Exactly solvable pieces for the spin-1/2 Heisenberg model on the stacked triangular kagome lattice, J = (1, 1, 1, 1)

Spins 1/2 sit on the infinite stacked triangular kagome lattice (identical layers directly above each other). Its 3D cell has nine sites (A1 to A3, B1 to B6), and B5(0,−1,0) is B5 shifted by (0,−1,0) cells. Each cell's 27 bonds form four symmetry classes:
class 1, J₁ = 1: A1–B1, A1–B3, A1–B5(0,−1,0), A1–B6(0,−1,0), A2–B1, A2–B2, A2–B4, A2–B5, A3–B2, A3–B3, A3–B4(−1,0,0), A3–B6(−1,0,0) (in a layer, making sheets)
class 2, J₂ = 1: B1–B2, B1–B3, B2–B3, B4–B5, B4–B6, B5–B6 (in a layer, making triangles)
class 3, J₃ = 1: A1–A1(0,0,1), A2–A2(0,0,1), A3–A3(0,0,1) (between layers, making chains)
class 4, J₄ = 1: B1–B1(0,0,1), B2–B2(0,0,1), B3–B3(0,0,1), B4–B4(0,0,1), B5–B5(0,0,1), B6–B6(0,0,1) (between layers, making chains)
H = Σ J Sᵢ·Sⱼ counts each bond once, with ħ = 1. Bound the ground-state energy per site, e.

Decimal bounds are rounded outwards (lower ones down, upper ones up). Gaps and percentages come from the printed numbers.

Let cₖ be the mean of ⟨S·S⟩ over class k. The classes have 4/3, 2/3, 1/3 and 2/3 bonds per site, so e = (4/3)c₁ + (2/3)c₂ + (1/3)c₃ + (2/3)c₄. An operator inequality on a small piece, averaged over its symmetry copies, constrains c₁, c₂, c₃ and c₄ in any state. Minimizing e under such constraints gives a lower bound. A piece's sites are numbered as listed, and a sum of spins shares its letter with its quantum number.

Single bonds allow −3/4 ≤ c₁, c₂, c₃, c₄ ≤ 1/4, so e ≥ −9/4, with the optimum c = (−3/4, −3/4, −3/4, −3/4).

Stars.
(a) On the six-arm star {A1, B1, B3, A1(0,0,1), A1(0,0,−1), B5(0,−1,0), B6(0,−1,0)}, K = S₂+…+S₇ and T = S₁+K give S₁·K = (1/2)T(T+1) − (1/2)K(K+1) − 3/8, with minimum −2 at (K, T) = (3, 5/2) (next −3/2 at (2, 3/2), then −1 at (1, 1/2)). Its bonds 1–2, 1–3, 1–6, 1–7 (class 1) and 1–4, 1–5 (class 3) give 4c₁ + 2c₃ ≥ −2, which the last optimum's −9/2 violates.
(b) The six-arm star {B1, A1, A2, B2, B3, B1(0,0,1), B1(0,0,−1)} has the levels of (a). Its bonds 1–2, 1–3 (class 1), 1–4, 1–5 (class 2) and 1–6, 1–7 (class 4) give 2c₁ + 2c₂ + 2c₄ ≥ −2, which the last optimum's −9/2 violates.
By (a) and (b), e = (1/6)(4c₁ + 2c₃) + (1/3)(2c₁ + 2c₂ + 2c₄) ≥ −1/3 − 2/3 = −1, now at c = (−1/4, −1/4, −1/2, −1/2).

Simplices gain nothing, as c = (−1/4, −1/4, −1/2, −1/2) still satisfies both inequalities kept for these pieces: 2c₁ + c₂ ≥ −3/4, from equal weights on the triangle {A2, B1, B2}; and 3c₂ ≥ −3/4, from equal weights on the triangle {B1, B2, B3}.

Complete multipartite pieces gain nothing, as c = (−1/4, −1/4, −1/2, −1/2) still satisfies all 3 inequalities kept for these pieces, which aren't listed here.

Pieces with weighted inner bonds.
(c) On the 5-site piece {B1, B1(0,0,1), B1(0,0,−1), B2, B3}, K = S₄+S₅, L = S₂+S₃+K and T = S₁+L give 2S₁·L + S₄·S₅ = T(T+1) − L(L+1) + (1/2)K(K+1) − 3/2, with minimum −11/4 at (K, L, T) = (0, 1, 1/2) and (1, 2, 3/2) (next −7/4 at (1, 1, 1/2)). Its bonds 1–4, 1–5, 4–5 (class 2) and 1–2, 1–3 (class 4), counted with their weights, give 5c₂ + 4c₄ ≥ −11/4, which the last optimum's −13/4 violates.
(d) The 5-site piece {B1, B1(0,0,1), B1(0,0,−1), A1, B3} has the levels of (c). Its bonds 1–4, 4–5 (class 1), 1–5 (class 2) and 1–2, 1–3 (class 4), counted with their weights, give 3c₁ + 2c₂ + 4c₄ ≥ −11/4, which the last optimum's −13/4 violates.
(e) On the 7-site piece {A1, A1(0,0,1), A1(0,0,−1), B1, B3, B5(0,−1,0), B6(0,−1,0)}, K = S₄+S₅, L = S₆+S₇, M = S₂+S₃+K+L and T = S₁+M give 2S₁·M + S₆·S₇ + S₄·S₅ = T(T+1) − M(M+1) + (1/2)L(L+1) + (1/2)K(K+1) − 9/4, with minimum −7/2 at (K, L, M, T) = (0, 0, 1, 1/2), (0, 1, 2, 3/2) and (1, 1, 3, 5/2) (next −5/2 at (0, 1, 1, 1/2) and (1, 1, 2, 3/2)), up to swapping like groups of sites. Its bonds 1–4, 1–5, 1–6, 1–7 (class 1), 4–5, 6–7 (class 2) and 1–2, 1–3 (class 3), counted with their weights, give 8c₁ + 2c₂ + 4c₃ ≥ −7/2, which the last optimum's −9/2 violates.
(f) The 7-site piece {B1, B1(0,0,1), B1(0,0,−1), A1, B3, A2, B2} has the levels of (e). Its bonds 1–4, 1–6, 4–5, 6–7 (class 1), 1–5, 1–7 (class 2) and 1–2, 1–3 (class 4), counted with their weights, give 6c₁ + 4c₂ + 4c₄ ≥ −7/2, which the last optimum's −9/2 violates.
By (c), (d), (e) and (f), e = (1/90)(5c₂ + 4c₄) + (4/45)(3c₁ + 2c₂ + 4c₄) + (1/12)(8c₁ + 2c₂ + 4c₃) + (1/15)(6c₁ + 4c₂ + 4c₄) ≥ −11/360 − 11/45 − 7/24 − 7/30 = −4/5, now at c = (−3/20, −3/20, −1/2, −1/2).

Trial states give upper bounds.
Point the spins in a plane, with A1 at 0°, A2 at 120°, A3 at 240°, B1 at 240°, B2 at 0°, B3 at 120°, B4 at 0°, B5 at 240°, B6 at 120°, and turn them by 0°, 0° and 180° per cell along the three axes. Then c₁ = (1/4)cos 120°, c₂ = (1/4)cos 120°, c₃ = (1/4)cos 180° and c₄ = (1/4)cos 180°, so e ≤ −1/2 = −0.5.
Put B2, B3, B5 and B6 down and A1, A2, A3, B1 and B4 up, reversing with each step along the third axis. Then 8 of 12, 4 of 6, 3 of 3 and 6 of 6 bonds are antiparallel, so c = (−1/12, −1/12, −1/4, −1/4) and e ≤ −5/12 < −0.4166.
On each antiparallel bond, with i up and j down, now apply exp(−2iθ SˣᵢSʸⱼ), and write s = sin θ, u = cos θ. These gates commute, and a partner of spin S shortens a site's mean spin by u^(2S). Summing 2S over a site's partners gives m = 5 (A1, A3, B2, B3, B5, B6) and 4 (A2, B1, B4). With g = uᵐ⁻¹, a gated bond's ⟨S·S⟩ is multiplied by gᵢgⱼ + s(gᵢ + gⱼ), and any other's by u^(2S) for each partner that its ends don't share:
  c₁ = (1/24)u⁶ − (1/8)u⁸ − (1/24)su³ − (7/24)su⁴
  c₂ = (1/12)u⁶ − (1/6)u⁷ − (1/6)su³ − (1/6)su⁴
  c₃ = −(1/12)u⁶ − (1/6)u⁸ − (1/6)su³ − (1/3)su⁴
  c₄ = −(1/12)u⁶ − (1/6)u⁸ − (1/6)su³ − (1/3)su⁴
At s = 0.27, c ≈ (−0.1369, −0.1403, −0.3071, −0.3071) and e ≤ −0.5831.

Each row keeps the pieces above it, except in the last column. Gaps run from the exact fractions above to the −0.5831 of the gated state, relative to its magnitude.
pieces added | inequalities kept for these pieces (the strongest for each left side) | e ≥ | gap | e ≥ from these and single bonds
single bonds | 8 | −2.2500 | 286% | −2.2500
stars | 21 | −1.0000 | 71% | −1.0000
simplices | 2 | −1.0000 | 71% | −1.2500
complete multipartite pieces | 3 | −1.0000 | 71% | −1.5834
pieces with weighted inner bonds | 44 | −0.8000 | 37% | −0.8000
The last column also rests on:
  2c₁ + 2c₂ ≥ −2, from equal weights on the square {A1, B2, B1, B3} (opposite corners first)
  2c₁ + c₃ + c₄ ≥ −2, from equal weights on the square {A1, B1(0,0,1), B1, A1(0,0,1)} (opposite corners first)
  for simplices, e = (1/3)c₃ + (2/3)c₄ + (2/3)(2c₁ + c₂) ≥ −1/4 − 1/2 − 1/2 = −5/4
  for complete multipartite pieces, e = (1/3)c₄ + (1/3)(2c₁ + 2c₂) + (1/3)(2c₁ + c₃ + c₄) ≥ −1/4 − 2/3 − 2/3 = −19/12
Of the inequalities kept in all rows together, 60 aren't printed above, as no bound in the table needs them.

So −0.8000 ≤ e ≤ −0.5831. The gated state leaves slack 0.8201 in (c), 0.8303 in (d), 0.8958 in (e) and 0.8890 in (f). Multiplied by 1/90, 4/45, 1/12 and 1/15, that is 4%, 34%, 34% and 27% of the gap of 0.2169 (99% in all, owing to rounding). With e ≤ −0.5831, single bonds and the lettered inequalities force −0.625 ≤ c₁ ≤ 0.101.

Varying J₄ alone also uses:
  2c₄ ≥ −1, from equal weights on the two-arm star {B1, B1(0,0,1), B1(0,0,−1)}
  2c₁ + c₂ ≥ −3/4, as above
  3c₂ ≥ −3/4, as above
The bound is then a broken line:
J₄ | optimal c | e ≥
0 to 2/3 | (−1/4, −1/4, −1/4, −1/4) | −7/12 − (1/6)J₄
2/3 to 11/15 | (−1/6, −1/4, −5/12, −3/8) | −19/36 − (1/4)J₄
11/15 to 2 | (−3/20, −3/20, −1/2, −1/2) | −7/15 − (1/3)J₄